Quantum Max Cut on a ring of 5 diamonds

On 15 qubits, hᵢⱼ = (1 − SWAPᵢⱼ)/2 projects on a singlet. Bound the top eigenvalue λ of Σ hᵢⱼ over the 25 edges 1–2, 1–3, 1–14, 1–15, 2–3, 2–4, 3–4, 4–5, 4–6, 5–6, 5–7, 6–7, 7–8, 7–9, 8–9, 8–10, 9–10, 10–11, 10–12, 11–12, 11–13, 12–13, 13–14, 13–15, 14–15.

Bounds are rounded outwards (lower ones down, upper ones up). Percentages come from the printed bounds, and the share of λ that the matching achieves is rounded down.

Any state's score bounds λ from below. A maximum cut, {1,4,7,10,13} | {2,3,5,6,8,9,11,12,14,15}, misses 2–3, 5–6, 8–9, 11–12, 14–15, and scores 20/2 as a product state. Singlets on the matching 1–2, 4–6, 5–7, 8–9, 10–12, 11–13, 14–15 leave 1/4 on the other edges, and score 7 + 18/4 = 11.5.

From above, a star of d edges has Σh ≤ (d+1)/2, so the positive parts of 2⟨h⟩ − 1 form a fractional matching. Its dual, yᵢ + yⱼ ≥ 1 with y = 1/2 on every vertex, gives λ ≤ (25 + 7.5)/2 = 16.25.

Squares of Hermitian operators are nonnegative, and expand by h² = h and {hᵢⱼ, hᵢₖ} = (hᵢⱼ + hᵢₖ − hⱼₖ)/2. Images are under the 320 symmetries generated by (14 15), (5 6), (11 12), (8 9), (2 3), (2 14)(3 15)(4 13)(5 11)(6 12)(7 10) and (1 4)(5 14)(6 15)(7 13)(8 11)(9 12).
  (7 − 3(h₁,₂ + h₁,₃ + h₁,₁₄ + h₁,₁₅))² = 49 − 19.5(h₁,₂ + h₁,₃ + h₁,₁₄ + h₁,₁₅) − 4.5(h₂,₃ + h₂,₁₄ + h₂,₁₅ + h₃,₁₄ + h₃,₁₅ + h₁₄,₁₅), weight 4, 5 images
  (3 − 2(h₁,₂ + h₁,₃ + h₂,₃))² = 9 − 6(h₁,₂ + h₁,₃ + h₂,₃), weight 7, 10 images
The weighted sum is ≥ 0, with constant 5×4×49 + 10×7×9 = 1610. Dropping non-edges, each coefficient of −h should reach 120:
  20 edges like 1–2: 4×19.5 + 7×6 = 120
  2–3, 5–6, 8–9, 11–12, 14–15: 2×4×4.5 + 2×7×6 = 120
So λ ≤ 1610/120 < 13.4167.

Diagonalization certifies 12.3815 ≤ λ ≤ 12.3816. Measured from the lower end, the stars are 31% off and these squares 8.4%. At level k of a hierarchy, a semidefinite program finds the best sum of squares of degree-k polynomials in Paulis or swaps:
  Pauli level 1 (8 moments): λ ≤ 17.5001, 41% off
  swap level 1 (126 moments): λ ≤ 12.8314, 3.6% off
  Pauli level 2 (126 moments, 0.1 s): λ ≤ 12.6013, 1.8% off

Uncertified ⟨h⟩ at swap level 1 (in brackets, one of several top eigenstates, symmetrized), for one edge of each symmetry class: 0.56 (0.52) on 1–2, 0.33 (0.40) on 2–3.

Total spin 15/2 scores 0. For each lower total spin S, the top eigenvalue, and its bound from swap level 1 with ⟨hS²⟩ = S(S+1)⟨h⟩ imposed:
  S = 13/2, irrep [14,1], dimension 15 − 1 = 14: 3; bound 3.120
  S = 11/2, irrep [13,2], dimension 105 − 15 = 90: 5.851; bound 6.147
  S = 9/2, irrep [12,3], dimension 455 − 105 = 350: 8.391; bound 8.839
  S = 7/2, irrep [11,4], dimension 1365 − 455 = 910: 10.507; bound 10.926
  S = 5/2, irrep [10,5], dimension 3003 − 1365 = 1638: 12.273; bound 12.398
  S = 3/2, irrep [9,6], dimension 5005 − 3003 = 2002: 12.271; bound 12.824
  S = 1/2, irrep [8,7], dimension 6435 − 5005 = 1430: 12.382; bound 12.768
Only S = 1/2, 3/2 and 5/2 have bounds reaching λ.

By the printed squares alone, the matching achieves 11.5/13.4167 ≥ 85.7% of λ.